The second electron miniband of a GaAs/AlGaAs superlattice with seven layers in 23.2 nm

At zero in-plane momentum, an electron's envelope u(z) has H = −(d/dz) p (d/dz) + V, with p = (38.1/m) meV nm² for a relative mass m. These model layers repeat without end:

layer | material | d (nm) | V (meV) | m
1 | Al0.3Ga0.7As | 2.5 | 250 | 0.092
2 | GaAs | 6 | 0 | 0.067
3 | Al0.1Ga0.9As | 3 | 85 | 0.075
4 | Al0.3Ga0.7As | 1.2 | 250 | 0.092
5 | GaAs | 4 | 0 | 0.067
6 | Al0.3Ga0.7As | 2.5 | 250 | 0.092
7 | GaAs | 4 | 0 | 0.067

Enclose miniband 2 for all Bloch vectors, in meV.

All bounds are rounded outwards (lower ones down, upper ones up). Widths, gaps and percentages come from the printed bounds.

A free (Neumann) cut lets u jump, so it can only lower the levels. A hard (Dirichlet) one forces u = 0, and can only raise them. Neither leaves any dependence on the Bloch vector. Cutting all seven interfaces leaves boxes with levels V + p(jπ/d)², from j = 0 if free and j = 1 if hard. Here p ≈ 414, 569, 508, 414, 569, 414, 569 and pπ²/d² ≈ 654, 156, 557, 2838, 351, 654, 351. Rounded outwards, the free levels start 0, 0, 0 and the hard ones 156, 351, 351.

Cutting through the middles of layers 1, 4 and 6 leaves three wells.

between layers | lowest free levels ≥ | lowest hard levels ≤
1 and 4 | 43.1, 146.0 | 57.5, 215.6
4 and 6 | 61.6, 300.2 | 153.1
6 and 1 | 74.2 | 128.9, 529.4

Sorted, these put miniband 2 in [61.6, 128.9] and miniband 3 above 74.2, which doesn't separate them.

Each level is certified by a count. A layer's solution with end values u and w gives ⟨H − E⟩ = a(u² + w²) − 2buw, where q = √(|E − V|/p), a = pq cot qd and b = pq/sin qd (hyperbolic if E < V). Adding these forms gives an exact Schur complement, a cyclic matrix in which neighbouring interfaces couple by −b (the last by +b if u is antiperiodic). So the levels below E number Σ ⌊qd/π⌋, over layers with E > V, plus that matrix's negative pivots (Wittrick–Williams).

By Floquet theory the bottom of miniband 2 is the second antiperiodic level. At E = 80.9, with p and q unrounded in the later columns:

layer | E − V | q | qd | a | b
1 | −169.1 | 0.6390 | 1.598 | 287.24 | 111.70
2 | 80.9 | 0.3772 | 2.263 | −177.85 | 278.63
3 | −4.1 | 0.0898 | 0.270 | 173.41 | 167.30
4 | −169.1 | 0.6390 | 0.767 | 410.24 | 313.47
5 | 80.9 | 0.3772 | 1.509 | 13.33 | 214.90
6 | −169.1 | 0.6390 | 1.598 | 287.24 | 111.70
7 | 80.9 | 0.3772 | 1.509 | 13.33 | 214.90

From the interface before layer 1, the diagonal is 300.57, 109.39, −4.44, 583.65, 423.57, 300.57, 300.57 and the corner entry 214.90. These rounded entries have pivots 301, 67.9, −1148, 608, 262, 124, 0.49, of the same signs as the exact ones, so the count is 0 + 1 = 1 and the bottom is above 80.9.

The top of miniband 2 is the second periodic level. At E = 86.9:

layer | E − V | q | qd | a | b
1 | −163.1 | 0.6276 | 1.569 | 283.463 | 113.166
2 | 86.9 | 0.3909 | 2.346 | −217.595 | 311.069
3 | 1.9 | 0.0612 | 0.183 | 167.429 | 170.287
4 | −163.1 | 0.6276 | 0.753 | 408.008 | 314.525
5 | 86.9 | 0.3909 | 1.564 | 1.584 | 222.303
6 | −163.1 | 0.6276 | 1.569 | 283.463 | 113.166
7 | 86.9 | 0.3909 | 1.564 | 1.584 | 222.303

From the interface before layer 1, the diagonal is 285.047, 65.868, −50.166, 575.437, 409.592, 285.047, 285.047 and the corner entry −222.303. These rounded entries have pivots 285, 20.9, −4671, 582, 240, 78.7, −0.063, of the same signs as the exact ones, so the count is 0 + 2 = 2 and the top is below 86.9.

Bisecting on the same count gives the levels for each choice of cut:

cut at | bottom ≥ | top ≤ | excess over the last row's width | time
every interface | 0 | 351 | 5779% | –
every barrier | 61.6 | 128.9 | 1027% | 0.4 s
middle of layer 1 only | 77.4 | 87.8 | 74% | 0.1 s on average
middle of layer 2 only | 57.5 | 103.2 | 665% | –
middle of layer 3 only | 78.08 | 87.00 | 49% | –
middle of layer 4 only | 67.3 | 92.3 | 319% | –
middle of layer 5 only | 79.7 | 96.6 | 183% | –
middle of layer 6 only | 80.7 | 102.7 | 269% | –
middle of layer 7 only | 78.8 | 93.0 | 138% | –
no cut | 80.93 | 86.90 | – | 0.1 s

The free cut in layer 4 loses about 14 at the bottom. Adding γu² just after it and subtracting γu² just before it changes nothing in the uncut crystal, but makes the bound 76.99 at γ = 91, 80.92 at γ = 180 and 58.38 at γ = 370 meV nm. These γ are chosen from the uncut crystal's edge state, as about half, once and twice its p(du/dz)/u ≈ 183 there.

With no cut, the bottom is also at most 80.94 and the top at least 86.89, so the width lies in [5.95, 5.97]. Miniband 1 ends in [48.34, 48.35], so the gap below lies in [32.58, 32.60]. Miniband 3 starts in [103.55, 103.56], so the gap above lies in [16.65, 16.67].